Which solvable potential comes closest to a Coulomb, logarithmic and linear potential for bottomonium?

In the continuum in three dimensions, H = −0.2∇² + V(r), in GeV and GeV⁻¹, for two quarks of mass 5, with V(r) = −0.25/r + 0.2 ln r + 0.1r. With n radial nodes, bound the levels (n = 0, ℓ = 3), (n = 1, ℓ = 2), (n = 2, ℓ = 1) and (n = 0, ℓ = 4) by pointwise comparison with solvable potentials. Errors, in brackets, are relative to the kinetic energy.

Bounds are rounded outwards (lower ones down, upper ones up). Errors and the gap come from the printed numbers.

Let U be V plus the centrifugal term. If U − W ≥ c everywhere, min–max puts each level above c plus W's level, and U − W ≤ c puts it below. Each c is proved in interval arithmetic, for rounded parameters. Only some of the forms tried are listed. On each side the last is the best, leaving aside any that barely improves on a simpler one. Errors are measured from the middle of the node count's interval.

For n = 0, ℓ = 3, U = −0.25/r + 0.2 ln r + 0.1r + 2.4/r², and a validated node count gives 0.82819 < E < 0.82820, with a kinetic energy near 0.313.
- The Coulomb form, W = 0.2[s(s − 1)/r² − b/r], has the level 0.2[−b²/(2n + 2s)²]. With s = 4 and b = 9.84: W = 2.4/r² − 1.968/r and U − W ≥ 1.0893, tightest at r ≈ 3.3. Adding 0.2[−(9.84/8)²] ≈ −0.3026 gives E ≥ 0.786 (13%).
- The Pöschl–Teller form, W = 0.2[α²s(s − 1)/sinh²(αr) − α²b(b + 1) sech²(αr)], has the level 0.2[−α²(b − s − 2n)²] if b > s + 2n. With α = 0.18, s = 3.48 and b = 12.3: W = 0.055924992/sinh²(0.18r) − 1.0600632 sech²(0.18r) and U − W ≥ 1.32974, tightest at r ≈ 4.5. Adding 0.2[−(0.18·8.82)²] ≈ −0.50409 gives E ≥ 0.8256 (0.83%).
- From below, the search found no gain from moving s away from 4 in the Coulomb form.
- The oscillator form, W = 0.2[s(s − 1)/r² + b²r²], has the level 0.2[b(4n + 2s + 1)]. With s = 4 and b = 0.349: W = 2.4/r² + 0.0243602r² and U − W ≤ 0.2311, tightest at r ≈ 3.6. Adding 0.2[0.349·9] ≈ 0.6282 gives E ≤ 0.860 (10%).
- The trigonometric Rosen–Morse form, W = 0.2[s(s − 1)α²/sin²(αr) − bα cot(αr)], has the level 0.2[−b²/(2n + 2s)² + α²(n + s)²] inside a wall at π/α. With α = 0.27, s = 4.82 and b = 10.1: W = 0.268452792/sin²(0.27r) − 0.5454 cot(0.27r) and U − W ≤ 0.71122, tightest at r ≈ 2.5 and 4.2. Adding 0.2[1.3014² − (10.1/9.64)²] ≈ 0.11919 gives E ≤ 0.8305 (0.74%).
- From above, the search found no gain from moving s away from 4 in the oscillator form.
The gap is 1.6%. This is how far the two best curves lie from U:
r | 1.8 | 2.5 | 3.4 | 4.5 | 5.6
probability inside r | 2% | 14% | 49% | 86% | 98%
Pöschl–Teller, below | 0.01132 | 0.00063 | 0.00169 | 0.00001 | 0.00684
trigonometric Rosen–Morse, above | 0.00981 | 0.00004 | 0.00076 | 0.00029 | 0.01206

For n = 1, ℓ = 2, U = −0.25/r + 0.2 ln r + 0.1r + 1.2/r², and a validated node count gives 0.91017 < E < 0.91018, with a kinetic energy near 0.338.
- Coulomb, with s = 3 and b = 9.77: W = 1.2/r² − 1.954/r and U − W ≥ 1.085, tightest at r ≈ 3.2. Adding 0.2[−(9.77/8)²] ≈ −0.2983 gives E ≥ 0.786 (37%).
- Pöschl–Teller, with α = 0.19, s = 2.51 and b = 12: W = 0.027364522/sinh²(0.19r) − 1.12632 sech²(0.19r) and U − W ≥ 1.30713, tightest at r ≈ 1.7 and 5.1. Adding 0.2[−(0.19·7.49)²] ≈ −0.40504 gives E ≥ 0.9020 (2.4%).
- Oscillator, with s = 3 and b = 0.311: W = 1.2/r² + 0.0193442r² and U − W ≤ 0.3063, tightest at r ≈ 4.2. Adding 0.2[0.311·11] ≈ 0.6842 gives E ≤ 0.991 (24%).
- Trigonometric Rosen–Morse, with α = 0.28, s = 3.79 and b = 9.04: W = 0.165801888/sin²(0.28r) − 0.50624 cot(0.28r) and U − W ≤ 0.73664, tightest at r ≈ 1.7 and 5.1. Adding 0.2[1.3412² − (9.04/9.58)²] ≈ 0.18168 gives E ≤ 0.9184 (2.4%).

For n = 2, ℓ = 1, U = −0.25/r + 0.2 ln r + 0.1r + 0.4/r², and a validated node count gives 0.9899 < E < 0.9900, with a kinetic energy near 0.363.
- Coulomb, with s = 2 and b = 9.76: W = 0.4/r² − 1.952/r and U − W ≥ 1.0844, tightest at r ≈ 3.2. Adding 0.2[−(9.76/8)²] ≈ −0.2977 gives E ≥ 0.786 (56%).
- Pöschl–Teller, with α = 0.21, s = 1.54 and b = 11.3: W = 0.007334712/sinh²(0.21r) − 1.2258918 sech²(0.21r) and U − W ≥ 1.2577, tightest at r ≈ 1.0 and 5.4. Adding 0.2[−(0.21·5.76)²] ≈ −0.2926 gives E ≥ 0.965 (6.9%).
- Oscillator, with s = 2 and b = 0.281: W = 0.4/r² + 0.0157922r² and U − W ≤ 0.3778, tightest at r ≈ 4.8. Adding 0.2[0.281·13] ≈ 0.7306 gives E ≤ 1.109 (33%).
- Trigonometric Rosen–Morse, with α = 0.3, s = 2.71 and b = 7.43: W = 0.0834138/sin²(0.3r) − 0.4458 cot(0.3r) and U − W ≤ 0.7396, tightest at r ≈ 1.1 and 5.5. Adding 0.2[1.413² − (7.43/9.42)²] ≈ 0.2749 gives E ≤ 1.015 (6.9%).

For n = 0, ℓ = 4, U = −0.25/r + 0.2 ln r + 0.1r + 4/r², and a validated node count gives 0.96467 < E < 0.96468, with a kinetic energy near 0.339.
- Coulomb, with s = 5 and b = 12.8: W = 4/r² − 2.56/r and U − W ≥ 1.2545, tightest at r ≈ 3.9. Adding 0.2[−(12.8/10)²] ≈ −0.3277 gives E ≥ 0.926 (11%).
- Pöschl–Teller, with α = 0.15, s = 4.43 and b = 15.7: W = 0.06837705/sinh²(0.15r) − 1.179855 sech²(0.15r) and U − W ≥ 1.53463, tightest at r ≈ 5.1. Adding 0.2[−(0.15·11.27)²] ≈ −0.57156 gives E ≥ 0.9630 (0.49%).
- Oscillator, with s = 5 and b = 0.308: W = 4/r² + 0.0189728r² and U − W ≤ 0.3129, tightest at r ≈ 4.2. Adding 0.2[0.308·11] ≈ 0.6776 gives E ≤ 0.991 (7.8%).
- Trigonometric Rosen–Morse, with α = 0.22, s = 6.19 and b = 14.2: W = 0.310980648/sin²(0.22r) − 0.6248 cot(0.22r) and U − W ≤ 0.8587, tightest at r ≈ 3.1. Adding 0.2[1.3618² − (14.2/12.38)²] ≈ 0.10777 gives E ≤ 0.9665 (0.54%).

By these comparisons, the step from (n = 0, ℓ = 3) up to (n = 1, ℓ = 2) is between 0.071 and 0.093, which proves their order.